Two strictly correlated electrons in a dot of 12 squares

In the continuous plane, the density ρ is constant on unit squares, listed with their lowest corners: A (3,0) 0.1, B (1,1) 0.05, C (2,1) 0.1, D (3,1) 0.15, E (1,2) 0.1, F (2,2) 0.1, G (3,2) 0.2, H (4,2) 0.4, J (0,3) 0.4, K (1,3) 0.15, L (2,3) 0.1, M (3,3) 0.15. Pairs at distance d repel with w = 1/d. V is the least mean repulsion of any plan, a joint distribution of the 2 positions with density ρ.

Bounds on V are rounded outwards (lower ones down, upper ones up). Gaps come from the printed numbers.

With ∫rρ = (5.3, 5.3) and ∫r²ρ ≈ 33.93, the mean d² of a pair is at most 2(33.93 − 56.18/2) ≈ 11.7, which would need a fixed centre of mass. As w is falling and convex in d², V ≥ 0.292.

A plan on cell centres becomes a continuous one, with the same distances, when all particles slide together across their cells. This one gives V ≤ 0.342:
probability | cells | d² | repulsion, rounded
0.1 | AL | 10 | 0.316
0.05 | BM | 8 | 0.354
0.1 | CM | 5 | 0.447
0.15 | DJ | 13 | 0.277
0.1 | EH | 9 | 0.333
0.1 | FH | 4 | 0.500
0.2 | GJ | 10 | 0.316
0.05 | HJ | 17 | 0.243
0.15 | HK | 10 | 0.316

For a lower bound, take any plan and round each coordinate up or down at random, independently and without bias, to a mesh of spacing h. That adds a variance of h²/6 on average, so if w″ ≤ κ the repulsion rises by at most κh²/6 for each pair and axis, or κh²/3 in all. Lowering 1/d to (3c² − d²)/(2c³) for d < c makes κ = 2/c³. Whatever the plan, each cell's weight goes equally to its corners, giving node occupations m. So for any potential u on the nodes, the rounded plan costs at least the mesh bound, Σmu + min(repulsion − Σu), minimized over all their configurations. For h = 1 and c = 3.2, with an optimal u rounded:
y = 0, x = 3, 4: m = 0.025, 0.025; u = 0.038, 0.012
y = 1, x = 1, 2, 3, 4: m = 0.0125, 0.0375, 0.0875, 0.0625; u = 0.042, 0.105, 0.12, 0.081
y = 2, x = 1, 2, 3, 4, 5: m = 0.0375, 0.0875, 0.1375, 0.1875, 0.1; u = 0.081, 0.157, 0.173, 0.123, 0.05
y = 3, x = 0, 1, 2, 3, 4, 5: m = 0.1, 0.1625, 0.1125, 0.1375, 0.1875, 0.1; u = 0.015, 0.091, 0.165, 0.18, 0.134, 0.058
y = 4, x = 0, 1, 2, 3, 4: m = 0.1, 0.1375, 0.0625, 0.0625, 0.0375; u = 0, 0.054, 0.095, 0.111, 0.072
Rounded down, Σmu is 0.2034 and the minimum is 0.1001, with particles at (2, 1) and (3, 4).

Finer meshes, with upper bounds from sliding plans across cells of side h (the best of which stands for V in gap/V), give
h | nodes | c | mesh bound | κh²/3, rounded up | V ≥ | V ≤ | gap/V | time
1 | 22 | 3.2 | 0.303 | 0.021 | 0.282 | 0.342 | 19% | 0.02 s
1/2 | 67 | 2.8 | 0.3171 | 0.0076 | 0.3095 | 0.3280 | 5.7% | 0.02 s
1/3 | 136 | 2.8 | 0.3187 | 0.0034 | 0.3153 | 0.3251 | 3.0% | 0.05 s
1/4 | 229 | 2.7 | 0.3204 | 0.0022 | 0.3182 | 0.3243 | 1.9% | 0.08 s
1/6 | 487 | 2.6 | 0.32183 | 0.00106 | 0.32077 | 0.32363 | 0.88% | 0.3 s
1/8 | 841 | 2.6 | 0.32197 | 0.00060 | 0.32137 | 0.32340 | 0.63% | 1 s

Averages over the finest plan (uncertified):
one electron in | its partner's position | distance
A, around (3.5, 0.5) | (2.8, 3.3) | 2.9
B, around (1.5, 1.5) | (3.9, 3.1) | 3.0
C, around (2.5, 1.5) | (3.4, 3.6) | 2.7
D, around (3.5, 1.5) | (1.6, 3.8) | 3.1
E, around (1.5, 2.5) | (4.6, 2.7) | 3.1
F, around (2.5, 2.5) | (3.6, 2.5) | 2.8
G, around (3.5, 2.5) | (0.4, 3.4) | 3.4
H, around (4.5, 2.5) | (1.5, 2.9) | 3.2
J, around (0.5, 3.5) | (3.6, 2.4) | 3.4
K, around (1.5, 3.5) | (4.1, 1.9) | 3.2
L, around (2.5, 3.5) | (3.7, 1.0) | 2.9
M, around (3.5, 3.5) | (2.3, 1.3) | 2.8